Density-matrix bounds for the diacetylene radical cation (HCCCCH⁺) as C2–C1–H1 bends, (5e, 5o)

The model geometry is linear, with these bond lengths in Å: C1–C2, C3–C4 1.24; C2–C3 1.33; C1–H1, C4–H2 1.08. From there the angle C2–C1–H1 is set to θ = 90°, 105°, 120°, 135°, 150°, 165° and 180°, the two arms turning rigidly. At each point H is the Coulomb Hamiltonian of 5 electrons in the 5 natural orbitals of a ²A′ CASSCF/cc-pVDZ solution, with 10 inner orbitals (10 a′) kept full. This finite model is defined by its integrals in double precision, and its lower bounds say nothing about the continuum.

Orbitals at 165° (Cs labels; main atomic weights):
1 (a″): π(C–C); C2 2p 35%, C3 2p 31%, C1 2p 17%
2 (a″): π(C1–C2, C3–C4); C4 2p 34%, C1 2p 32%, C3 2p 18%
3 (a′): in-plane π(C1–C2); C1 2p 52%, C2 2p 22%
4 (a″): π*(C1–C2, C3–C4); C1/C4 2p 66%, C2/C3 2p 34%
5 (a″): π*(C–C); C3 2p 34%, C2 2p 32%, C1 2p 18%

E(θ) is H's lowest doublet eigenvalue, in millihartree (mEh) from −152.167 hartree. The correlation energy will mean its depth below Φ, the high-spin determinant of these orbitals with most weight in that state. How do the lower bounds hold up along this path, and what do they prove about its shape?

Energy bounds are rounded outwards (lower ones down, upper ones up). The gaps and percentages that follow come from the printed numbers, and are rounded up where marked ≤.

⟨H⟩ is linear in the one- and two-electron density matrices (the moments), so its minimum under conditions that every state obeys is a lower bound, here certified in interval arithmetic. The minimizing moments are called the optimum. With annihilators a, occupations n = a†a and their total N, ⟨B†B⟩ ≥ 0 for any linear combination B of monomials aa (D), a†a† (Q) or a†a (G). For aaa (T1) or a†aa (T2), the three-electron terms cancel in ⟨B†B + BB†⟩ ≥ 0. With S_z = S = 1/2, the sum rules are ⟨X(N↑ − 3)⟩ = ⟨X(N↓ − 2)⟩ = ⟨XS₊⟩ = 0 for X = 1 or a†a.

Full CI gives the trial state Ψ (²A′), which is numerically exact, so the gaps below are the lower bounds' own slack.
θ | natural occupations | weight of Φ | correlation energy | E ≤
90° | 1.94 1.89 1.00 0.12 0.05 | 0.91 | 59.7 | 6.664
105° | 1.95 1.89 1.00 0.11 0.05 | 0.91 | 58.2 | −13.962
120° | 1.95 1.90 1.00 0.11 0.05 | 0.92 | 57.2 | −29.263
135° | 1.95 1.90 1.00 0.11 0.05 | 0.92 | 56.6 | −40.553
150° | 1.95 1.90 1.00 0.11 0.05 | 0.92 | 56.3 | −49.598
165° | 1.95 1.90 1.00 0.10 0.05 | 0.92 | 56.2 | −56.192
180° | 1.95 1.90 1.00 0.10 0.05 | 0.93 | 56.2 | −58.712

Lower bounds, with each gap as a share of the correlation energy:
θ | DQ | DQG | DQG+T1 | DQG+T1+T2
90° | −136.1 (239%) | 4.53 (3.6%) | 6.567 (0.16%) | 6.661 (0.0050%)
105° | −140.7 (218%) | −16.00 (3.5%) | −14.056 (0.16%) | −13.965 (0.0052%)
120° | −137.1 (189%) | −31.210 (3.4%) | −29.358 (0.17%) | −29.266 (0.0052%)
135° | −124.0 (147%) | −42.402 (3.3%) | −40.659 (0.19%) | −40.555 (≤ 0.0036%)
150° | −107.8 (103%) | −51.386 (3.2%) | −49.723 (0.22%) | −49.600 (≤ 0.0036%)
165° | −101.1 (80%) | −57.985 (3.2%) | −56.328 (0.24%) | −56.193 (≤ 0.0018%)
180° | −100.6 (75%) | −60.510 (3.2%) | −58.853 (0.25%) | −58.713 (≤ 0.0018%)
mean seconds | 0.07 | 0.2 | 0.3 | 1.1

Next is the DQG optimum, uncertified. An eigenvalue is the least value of a condition's mean square over B with coefficients of norm 1 (– if above −10⁻⁵).
θ | DQG gap | largest difference from Ψ's occupations | T1 eigenvalue | T2 eigenvalue | gap closed by T1
90° | 2.134 | 0.0052 | −0.0060 | −0.010 | 95%
105° | 2.038 | 0.0043 | −0.0059 | −0.010 | 95%
120° | 1.947 | 0.0042 | −0.0059 | −0.010 | 95%
135° | 1.849 | 0.0043 | −0.0059 | −0.010 | 94%
150° | 1.788 | 0.0054 | −0.0064 | −0.010 | 93%
165° | 1.793 | 0.0082 | −0.0069 | −0.011 | 92%
180° | 1.798 | 0.0097 | −0.0070 | −0.011 | 92%

At 90°, where the DQG gap is largest in mEh, Ψ has the leading weights |22100⟩ 0.908, |20120⟩ 0.030, |11111⟩ 0.028 (digits are occupations of that point's natural orbitals, in order). The DQG optimum violates T1, for example on orbitals 2 [π(C1–C2, C3–C4)], 4 [π*(C1–C2, C3–C4)] and 5 [π*(C–C)]. Take B₁ = a₅↓a₄↑a₂↓ and B₂ = a₅↓a₄↓a₂↑ (braces are anticommutators).
rounded mean of | Ψ | DQG
{B₁†, B₁} = n₂↓n₄↑n₅↓ + (1−n₂↓)(1−n₄↑)(1−n₅↓) = 1 − n₂↓ − n₄↑ − n₅↓ + n₂↓n₄↑ + n₂↓n₅↓ + n₄↑n₅↓ | 0.0122 | 0.0065
{B₂†, B₂} = n₂↑n₄↓n₅↓ + (1−n₂↑)(1−n₄↓)(1−n₅↓) | 0.0042 | 0.0037
{B₁†, B₂} = [n₅↓ + (1−n₅↓)]a†₂↓a†₄↑a₄↓a₂↑ = a†₂↓a†₄↑a₄↓a₂↑ | 0.0060 | 0.0087
In the last column the cross term's size exceeds the Cauchy–Schwarz limit √(0.0065×0.0037) = 0.0049. For B = B₁ − B₂, ⟨B†B + BB†⟩ = 0.0065 + 0.0037 − 2×0.0087 = −0.0072, against 0.0044 in Ψ. Alone, this 2×2 block gives E ≥ 4.66, closing 6.1% of the gap.

That optimum also violates T2, for example on orbitals 2 [π(C1–C2, C3–C4)], 4 [π*(C1–C2, C3–C4)] and 5 [π*(C–C)]. Take B₁ = a†₂↓a₅↑a₂↑ and B₂ = a†₄↓a₅↑a₄↑.
rounded mean of | Ψ | DQG
{B₁†, B₁} = n₂↑(1−n₂↓)n₅↑ + (1−n₂↑)n₂↓(1−n₅↑) = n₂↓ − n₂↑n₂↓ + n₂↑n₅↑ − n₂↓n₅↑ | 0.0121 | 0.0059
{B₂†, B₂} = n₄↑(1−n₄↓)n₅↑ + (1−n₄↑)n₄↓(1−n₅↑) | 0.0044 | 0.0046
{B₁†, B₂} = [n₅↑ + (1−n₅↑)]a†₂↑a†₄↓a₄↑a₂↓ = a†₂↑a†₄↓a₄↑a₂↓ | 0.0060 | 0.0087
In the last column the cross term's size exceeds the Cauchy–Schwarz limit √(0.0059×0.0046) = 0.0052. For B = B₁ − B₂, ⟨B†B + BB†⟩ = 0.0059 + 0.0046 − 2×0.0087 = −0.0069, against 0.0045 in Ψ. Alone, this 2×2 block gives E ≥ 4.63, closing 4.7% of the gap.

At 165°, Ψ has the leading weights |22100⟩ 0.925, |20120⟩ 0.029, |11111⟩ 0.029. The DQG optimum violates T1, for example on orbitals 1 [π(C–C)], 2 [π(C1–C2, C3–C4)] and 4 [π*(C1–C2, C3–C4)]. Take B₁ = a₄↑a₂↓a₁↑ and B₂ = a₄↓a₂↑a₁↑.
rounded mean of | Ψ | DQG
{B₁†, B₁} = n₁↑n₂↓n₄↑ + (1−n₁↑)(1−n₂↓)(1−n₄↑) = 1 − n₁↑ − n₂↓ − n₄↑ + n₁↑n₂↓ + n₁↑n₄↑ + n₂↓n₄↑ | 0.010 | 0.002
{B₂†, B₂} = n₁↑n₂↑n₄↓ + (1−n₁↑)(1−n₂↑)(1−n₄↓) | 0.002 | 0.000
{B₁†, B₂} = [n₁↑ + (1−n₁↑)]a†₂↓a†₄↑a₄↓a₂↑ = a†₂↓a†₄↑a₄↓a₂↑ | 0.004 | 0.006
In the last column B₂ has a mean square of about zero, which by Cauchy–Schwarz leaves no room for such a cross term. For B = B₁ − B₂, ⟨B†B + BB†⟩ = 0.002 + 0.000 − 2×0.006 = −0.010, against 0.004 in Ψ. Alone, this 2×2 block gives E ≥ −57.742, closing 14% of the gap.

That optimum also violates T2, for example on orbitals 2 [π(C1–C2, C3–C4)], 4 [π*(C1–C2, C3–C4)] and 5 [π*(C–C)]. Take B₁ = a†₂↓a₅↑a₂↑ and B₂ = a†₄↓a₅↑a₄↑.
rounded mean of | Ψ | DQG
{B₁†, B₁} = n₂↑(1−n₂↓)n₅↑ + (1−n₂↑)n₂↓(1−n₅↑) = n₂↓ − n₂↑n₂↓ + n₂↑n₅↑ − n₂↓n₅↑ | 0.010 | 0.002
{B₂†, B₂} = n₄↑(1−n₄↓)n₅↑ + (1−n₄↑)n₄↓(1−n₅↑) | 0.002 | 0.000
{B₁†, B₂} = [n₅↑ + (1−n₅↑)]a†₂↑a†₄↓a₄↑a₂↓ = a†₂↑a†₄↓a₄↑a₂↓ | 0.004 | 0.006
In the last column B₂ has a mean square of about zero, which by Cauchy–Schwarz leaves no room for such a cross term. For B = B₁ − B₂, ⟨B†B + BB†⟩ = 0.002 + 0.000 − 2×0.006 = −0.010, against 0.004 in Ψ. Alone, this 2×2 block gives E ≥ −57.748, closing 13% of the gap.

At 180°, Ψ has the leading weights |22100⟩ 0.925, |11111⟩ 0.029, |20120⟩ 0.029. The DQG optimum violates T1, for example on orbitals 1 [π(C–C)], 2 [π(C1–C2, C3–C4)] and 4 [π*(C1–C2, C3–C4)]. Take B₁ = a₄↑a₂↓a₁↑ and B₂ = a₄↓a₂↑a₁↑.
rounded mean of | Ψ | DQG
{B₁†, B₁} = n₁↑n₂↓n₄↑ + (1−n₁↑)(1−n₂↓)(1−n₄↑) = 1 − n₁↑ − n₂↓ − n₄↑ + n₁↑n₂↓ + n₁↑n₄↑ + n₂↓n₄↑ | 0.010 | 0.002
{B₂†, B₂} = n₁↑n₂↑n₄↓ + (1−n₁↑)(1−n₂↑)(1−n₄↓) | 0.002 | 0.000
{B₁†, B₂} = [n₁↑ + (1−n₁↑)]a†₂↓a†₄↑a₄↓a₂↑ = a†₂↓a†₄↑a₄↓a₂↑ | 0.004 | 0.006
In the last column B₂ has a mean square of about zero, which by Cauchy–Schwarz leaves no room for such a cross term. For B = B₁ − B₂, ⟨B†B + BB†⟩ = 0.002 + 0.000 − 2×0.006 = −0.010, against 0.004 in Ψ. Alone, this 2×2 block, the better of two tried, gives E ≥ −60.257, closing 14% of the gap.

One point's lower bound and another's upper bound enclose E(90°) − E(180°), which the trial energies put at 65.376.
conditions | at least | at most | width over that
DQG | 4.53 − (−58.712) = 63.242 | 6.664 − (−60.510) = 67.174 | 6.0%
DQG+T1 | 6.567 − (−58.712) = 65.279 | 6.664 − (−58.853) = 65.517 | 0.36%
DQG+T1+T2 | 6.661 − (−58.712) = 65.373 | 6.664 − (−58.713) = 65.377 | 0.0061%
DQG proves that 180° is the lowest of these points in this orbital space, whereas DQ cannot rule out 90°, 105°, 120°, 135°, 150° or 165°.